Lower bounds from spin-reflection positivity for an acyclic C₁₂H₁₄ non-Kekulé diradical in the Pariser–Parr–Pople model

The molecule is C₁₂H₁₄, with the SMILES [CH2]C([CH2])=CC=CC(=C)C(=C)C=C. Its 12 carbons, numbered in that order, have one π orbital each, and the 11 bonds are 1–2–3, 4–5–6–7–8, 9–10, 11–12, 2–4, 7–9 and 9–11. The Hamiltonian is H = −t Σ hᵢⱼ + U Σ nᵢ↑nᵢ↓ + Σ Vᵢⱼ(nᵢ − 1)(nⱼ − 1), where hᵢⱼ = Σσ (c†ᵢσ cⱼσ + h.c.) hops along a bond. Here t = 2.4 eV and U = 11.13 eV. The geometry is idealized as flat, with bonds of 1.4 Å and 120° angles; 1–2–4–5, 2–4–5–6, 4–5–6–7, 5–6–7–9, 6–7–9–11 and 7–9–11–12 are trans. The last sum has each pair of atoms once. At r Å apart, Vᵢⱼ is the Mataga–Nishimoto form U/(1 + Ur/14.4) rounded to 0.01 eV, which at the shortest distances gives 5.35 eV at 1.40 Å, 3.87 eV at 2.425 Å and 3.52 eV at 2.80 Å.

E(M) is the lowest energy of this finite lattice model with 12 π electrons and Sᶻ = M, that is, with total spin at least M. We certify these energies and the spin gap.

Bounds are rounded outwards (lower ones down, upper ones up), unless marked ≈. Differences and percentages come from the printed numbers, and errors marked < are rounded up.

Atoms 1, 3, 4, 6, 8, 9 and 12 form one sublattice, against five in the other, and we start from half the difference, M = 1. Exchange particles and holes for the down spins, with a sign on one sublattice. A state becomes a 792×792 matrix W, indexed by the occupations a of seven up electrons and b of seven down holes. H acts as L(W) = TW + WT + D∘W, where T is the spinless hopping, ∘ multiplies entries, and D(a, b) = ½Σᵢⱼ Vᵢⱼ(aᵢ − bᵢ)(aⱼ − bⱼ) with Vᵢᵢ = 11.13 eV. Moving one electron from atom 1 to 2 costs D = 11.13 − 5.35 = 5.78 eV. The matrix V has no eigenvalue below 4.58 eV, so the cross term −a·Vb is minus a Gram matrix.

Replacing a Hermitian W by |W| can't raise that term and changes no other, so some lowest state has W₀ ⪰ 0 (Lieb). If W ≻ 0 and L(W) ⪰ eW, then E(1) tr(W₀W) = tr(W₀L(W)) ≥ e tr(W₀W). This matrix form of Barta's bound needs only 792×792 factorizations for 627,264 amplitudes. The Hückel levels are ±5.114, ±4.480, ±3.281, ±2.168, ±1.293 and 0 (twice) eV. W = 1 has L(W) = 2T, so the lowest seven give e ≈ 2×(−16.336) = −32.672 eV. The best determinant found gives −17.51121 eV and a converged Lanczos vector −19.62124 eV. Errors below are measured from the latter, as shares of the correlation energy between the two, 2.11003 eV.

The matrix exp(−βT) is a projected spin-density-wave state, and multiplying its entries by exp(−gD), a Jastrow factor, keeps it positive (β and g are in 1/eV). With tr W² = 1 and δ = 10⁻⁷ added to the diagonal, the largest e and the Rayleigh quotient bracket E(1) (a dash is below −100):

β | g = 0 | g = 0.02 | g = 0.05 | g = 0.07 | g = 0.1
0.15 | [−23.6, −13.9] | [−24.3, −13.1] | [−25.2, −11.7] | [−25.8, −10.8] | [−26.6, −9.5]
0.3 | [−68, −17.4] | [−27.6, −17.4] | [−21.8, −16.8] | [−22.4, −16.2] | [−23.4, −14.9]
0.4 | [–, −17.6] | [−59, −18.0] | [−21.5, −18.0] | [−21.2, −17.7] | [−22.2, −16.8]
0.7 | [–, −16.7] | [–, −17.8] | [−40, −18.75] | [−25.6, −18.97] | [−21.8, −18.73]
1.5 | [–, −15.8] | [–, −17.1] | [−70, −18.4] | [−51, −18.99] | [−38, −19.16]
3 | [–, −15.6] | [–, −16.9] | [−92, −18.3] | [−72, −18.90] | [−56, −19.12]

The best lower bound here, at β = 0.4 and g = 0.07, errs by 75%, and the best upper bound, at β = 1.5 and g = 0.1, by 22%. The latter state's own lower bound is worse than that of W = 1. Lanczos vectors grown from W = 1 needn't be positive, so δ is tuned for their lower bounds.

steps | least eigenvalue of W | δ | E(1) ≥ | error | E(1) ≤ | error
4 | −0.03 | 0.1 | −25.44 | 276% | −15.899 | 176%
8 | −0.009 | 0.1 | −22.36 | 130% | −18.807 | 39%
12 | −0.03 | 0.3 | −26.97 | 348% | −19.431 | 9.0%
16 | −0.004 | 0.03 | −27.42 | 370% | −19.600 | 1.0%
24 | −5×10⁻⁴ | 0.003 | −25.09 | 259% | −19.62103 | 0.010%
32 | −3×10⁻⁵ | 3×10⁻⁴ | −23.20 | 170% | −19.62124 | <0.0005%

After 113 Lanczos steps, W's eigenvalues begin 0.837, 0.279, 0.222, 0.180 and 0.157, and 21 of the 792 are below 10⁻⁷. With δ = 10⁻¹⁰ it proves −19.62127 ≤ E(1) ≤ −19.62124 eV, in 12 s. Other sectors go the same way.

M | size of W | free electrons | E(M) ≥ | E(M) ≤ | E(M) − E(M − 1)
0 | 924 | −32.672 | −19.6213 | −19.6212 | –
1 | 792 | −32.672 | −19.6213 | −19.6212 | [−0.0001, 0.0001]
2 | 495 | −30.086 | −18.0698 | −18.0697 | [1.5514, 1.5516]
3 | 220 | −25.750 | −15.4058 | −15.4057 | [2.6639, 2.6641]
4 | 66 | −19.188 | −11.4779 | −11.4778 | [3.9278, 3.9280]
5 | 12 | −10.228 | −6.0590 | −6.0589 | [5.4188, 5.4190]
6 | 1 | 0.000 | 0.0000 | 0.0000 | [6.0589, 6.0590]

So E(1) belongs to a triplet, no state lies more than 0.0001 eV below it, and the lowest state of higher spin is 1.5514 to 1.5516 eV above it, against 2.586 eV for free electrons.